Classical spins with Kitaev terms on the square-octagon lattice, with J₁, J₂ and K₂

The infinite square-octagon lattice consists of the integer points (x, y) with exactly one coordinate divisible by 3, with metric R² = x² + y². Each site has a classical unit vector S in three dimensions, and each pair of class 1 has the energy J₁ S·S′ and each pair of class 2 has the energy J₂ S·S′ + K₂ S_γS′_γ. For the separation (x, y) from S to S′, n is the shortest integer vector along (x, y, 0), and γ is the axis on which n vanishes.

class | R² | example | pairs per site
1 | 1 | (1,0) to (2,0) | 1/2
2 | 2 | (1,0) to (0,1) | 1

Bound the ground-state energy per site, E₀, for (J₁, J₂, K₂) = (−2, −2, −1), (2, −1, −1), (3, −1, 1) and (−5, −3, −3).

The Luttinger–Tisza method relaxes |S| = 1 on every site to ⟨|S|²⟩ = 1 on average. The energy is then a quadratic form in Fourier modes, so E₀ ≥ min λ(k), where λ is the lowest eigenvalue of Λ = ½ Σ M e^(ik·r), summed over the separations r from one sublattice to another, with M the matrix of a bond S·MS′. Here k·r = ux + vy, and the sublattices are those of (0,1), (1,0), (0,2) and (2,0). The nonzero upper entries are
Λ(1x,2x) = Λ(1y,2y) = (1/2)J₂ e^(i(u−v))
Λ(1x,3x) = Λ(1y,3y) = Λ(1z,3z) = (1/2)J₁ e^(iv)
Λ(1x,4x) = Λ(1y,4y) = Λ(2x,3x) = Λ(2y,3y) = (1/2)J₂ e^(i(−u−v))
Λ(1z,2z) = (1/2)J₂ e^(i(u−v)) + (1/2)K₂ e^(i(u−v))
Λ(1z,4z) = Λ(2z,3z) = (1/2)J₂ e^(i(−u−v)) + (1/2)K₂ e^(i(−u−v))
Λ(2x,4x) = Λ(2y,4y) = Λ(2z,4z) = (1/2)J₁ e^(iu)
Λ(3x,4x) = Λ(3y,4y) = (1/2)J₂ e^(i(−u+v))
Λ(3z,4z) = (1/2)J₂ e^(i(−u+v)) + (1/2)K₂ e^(i(−u+v))

Symmetric points of the zone, with some exact eigenvalues, are:
k₁ = (0°, 0°): (J₁ − 2J₂ − 2K₂)/2, (J₁ − 2J₂)/2 (×2), −J₁/2 (×6), (J₁ + 2J₂)/2 (×2), (J₁ + 2J₂ + 2K₂)/2
k₂ = (60°, 0°): −J₁/2 (×3), J₁/2 (×3), and six more
k₃ = (60°, 60°): (−J₁ − 2J₂ − 2K₂)/2, (−J₁ − 2J₂)/2 (×2), J₁/2 (×6), (2J₂ − J₁)/2 (×2), (2J₂ + 2K₂ − J₁)/2

For (−2, −2, −1), the largest singular value of M is 2 in class 1 and 3 in class 2, so term by term E₀ ≥ −(1/2)·2 − 3 = −4.
In floating point, λ = −4, −3.1623, −2 at the symmetric points. The least found is −4, at k₁.
Parallel spins along (0,0,1) have energies per site, coupling by coupling, of (−1, −2, −1) and E = −4. So E₀ = −4.

For (2, −1, −1), the largest singular value of M is 2 in class 1 and 2 in class 2, so term by term E₀ ≥ −(1/2)·2 − 2 = −3.
Here λ = −1, −2.2361, −3 at the symmetric points. The least found is −3, at k₃.
Collinear spins with periods (3,3), (3,−3), pointing along [0,0,−1] at (1,0), (0,1), (0,−1), (−1,0); [0,0,1] at (2,0), (0,2), (4,0), (3,1), have energies (−1, −1, −1) and E = −3. So E₀ = −3.

For (3, −1, 1), the largest singular value of M is 3 in class 1 and 1 in class 2, so term by term E₀ ≥ −(1/2)·3 − 1 = −5/2.
Here λ = −3/2, −1.8028, −5/2 at the symmetric points. The least found is −5/2, at k₃.
Collinear spins with periods (3,3), (3,−3), pointing along [1,0,0] at (1,0), (0,1), (0,−1), (−1,0); [−1,0,0] at (2,0), (0,2), (4,0), (3,1), have energies (−3/2, −1, 0) and E = −5/2. So E₀ = −5/2.

For (−5, −3, −3), the largest singular value of M is 5 in class 1 and 6 in class 2, so term by term E₀ ≥ −(1/2)·5 − 6 = −17/2.
Here λ = −17/2, −13/2, −7/2 at the symmetric points. The least found is −17/2, at k₁.
Parallel spins along (0,0,−1) have energies (−5/2, −3, −3) and E = −17/2. So E₀ = −17/2.